Consistent marginals for a spin-(1, ½, ½) Heisenberg strip with three sites, two triangles and two squares per cell

Each cell n ∈ ℤ has spins aₙ, bₙ and cₙ of lengths 1, ½ and ½ (ħ = 1), and

H = Σₙ [aₙ·bₙ − 0.75 aₙ·cₙ + aₙ·aₙ₊₁ + bₙ·cₙ + bₙ·aₙ₊₁ + cₙ·bₙ₊₁].

Bound the ground-state energy per cell, e, by requiring a cluster's density matrix to look translation invariant.

Gaps and percentages come from the printed, rounded numbers, unless stated otherwise.

On the consecutive sites a₁, b₁, c₁, a₂, b₂, c₂, a₃ (written a₁…a₃), sharing each term equally among its copies gives

K = (1/2) (a₁·b₁ + a₂·b₂ + a₁·a₂ + a₂·a₃ + b₁·c₁ + b₂·c₂ + b₁·a₂ + b₂·a₃) − (3/8) (a₁·c₁ + a₂·c₂) + c₁·b₂,

whose translates add up to H. The lowest sectors of K begin at −2.774 for total spin 0 (13 multiplets), −2.828 for 1 (30) and −2.483 for 2 (29). So e ≥ −2.828 (bounds are verified and rounded outwards). Averaged over translations, the true state has the same reduced density matrix (marginal) on a₁…a₂ and a₂…a₃, and minimizing ⟨K⟩ under that condition raises the bound to −2.707. To see what matters, each row below requires one more operator to have the same mean on all its copies in the cluster. Each was picked for its gain and simplicity, from up to 13 tried at that step. Any last rows that gained almost nothing are left out.

operator | copies' means in the previous optimal density matrix | e ≥ | part of the full gain so far | lost if only this row is dropped (from unrounded values)
aₙ·bₙ | −0.65, −0.07 | −2.795 | 27% | 39%
aₙ·cₙ | 0.21, 0.40 | −2.737 | 75% | 28%
bₙ·aₙ₊₁ | −0.21, −0.001 | −2.726 | 84% | 12%
{aₙ·aₙ₊₁, aₙ₊₁·cₙ} (anticommutator) | 0.31, 0.17 | −2.722 | 88% | 3%
bₙ·cₙ | −0.488, −0.452 | −2.720 | 89% | 2%
{aₙ·aₙ₊₁, aₙ₊₁·bₙ} (anticommutator) | 0.04, 0.13 | −2.718 | 91% | 1%

The multipliers of these conditions add terms that cancel between translates. Rounded, they give the certificate

K′ = 0.06 a₁·b₁ + 0.94 a₂·b₂ − 0.9 a₁·c₁ + 0.15 a₂·c₂ + 0.5 a₁·a₂ + 0.5 a₂·a₃ + 0.38 b₁·c₁ + 0.62 b₂·c₂ + 0.22 b₁·a₂ + 0.78 b₂·a₃ + c₁·b₂ + 0.06 {a₁·a₂, a₂·c₁} − 0.06 {a₂·a₃, a₃·c₂} − 0.04 {a₁·a₂, a₂·b₁} + 0.04 {a₂·a₃, a₃·b₂}.

The lowest sectors of K′ begin at −2.361 for total spin 0, −2.719 for 1 and −2.7211 for 2. So e ≥ −2.722. The last row's −2.718 uses the multipliers before rounding, and the full −2.707 uses all the conditions, in separate certificates.

Matrix-product states of bond dimension χ give e ≤ −2.163 (χ = 2), −2.443 (χ = 4), −2.505 (χ = 8), −2.527 (χ = 16) and −2.533 (χ = 32). The best product state found has −1.830, so the correlation energy is about 0.703. The table's three lower bounds impose no condition, equal means for the terms of H, and equal marginals. The gap from the third to −2.533 is given relative to the correlation energy.

best cluster tried of each length | states | no condition | terms of H | marginals | gap | time
a₁…b₂ | 72 | −3.287 | −3.089 | −3.089 | 79% | 0.1 s
a₁…c₂ | 144 | −3.398 | −3.089 | −3.089 | 79% | 0.1 s
a₁…a₃ | 432 | −2.828 | −2.724 | −2.707 | 25% | 0.2 s
a₁…b₃ | 864 | −2.933 | −2.702 | −2.673 | 20% | 0.3 s
a₁…c₃ | 1728 | −2.889 | −2.693 | −2.620 | 12% | 0.7 s
a₁…a₄ | 5184 | −2.718 | −2.646 | −2.602 | 9.8% | 5 s

Hence −2.602 ≤ e ≤ −2.533. The lower bound comes from the marginals on a₁…a₄, by a separate certificate that is not printed. On a₁…a₄, operators outside H close 39% of the gap left at −2.646.

uncertified mean | optimum on 7 spins | on 10 | trial state
aₙ·bₙ | −0.186 | −0.220 | −0.302
aₙ·cₙ | 0.278 | 0.282 | 0.304
aₙ·aₙ₊₁ | −1.355 | −1.284 | −1.191
bₙ·cₙ | −0.474 | −0.478 | −0.530
bₙ·aₙ₊₁ | −0.119 | −0.101 | −0.066
cₙ·bₙ₊₁ | −0.364 | −0.307 | −0.218
{aₙ·aₙ₊₁, aₙ₊₁·cₙ} | 0.361 | 0.321 | 0.291
{aₙ·aₙ₊₁, aₙ₊₁·bₙ} | 0.036 | −0.009 | −0.152

The optimum has entropy 2.08 bits on a₁…a₃ but 3.00 on a₁…a₂, a drop that no translation-invariant state can have. On a₁…a₄ the drop is 0.95 bits.

With coefficient g on O = aₙ·bₙ + aₙ·aₙ₊₁ + bₙ·cₙ + bₙ·aₙ₊₁ + cₙ·bₙ₊₁, equal marginals within a₁…c₃ and freshly optimized trial states with χ ≤ 16 give:

g | e ≥ | e ≤ | product state | gap | ⟨O⟩ at the optimum | in the trial state
0.25 | −0.882 | −0.865 | −0.711 | 11% | −2.141 | −2.066
0.5 | −1.438 | −1.399 | −1.071 | 12% | −2.292 | −2.195
1 | −2.620 | −2.527 | −1.830 | 13% | −2.413 | −2.298
1.5 | −3.838 | −3.687 | −2.614 | 14% | −2.452 | −2.334
2 | −5.069 | −4.859 | −3.409 | 14% | −2.469 | −2.351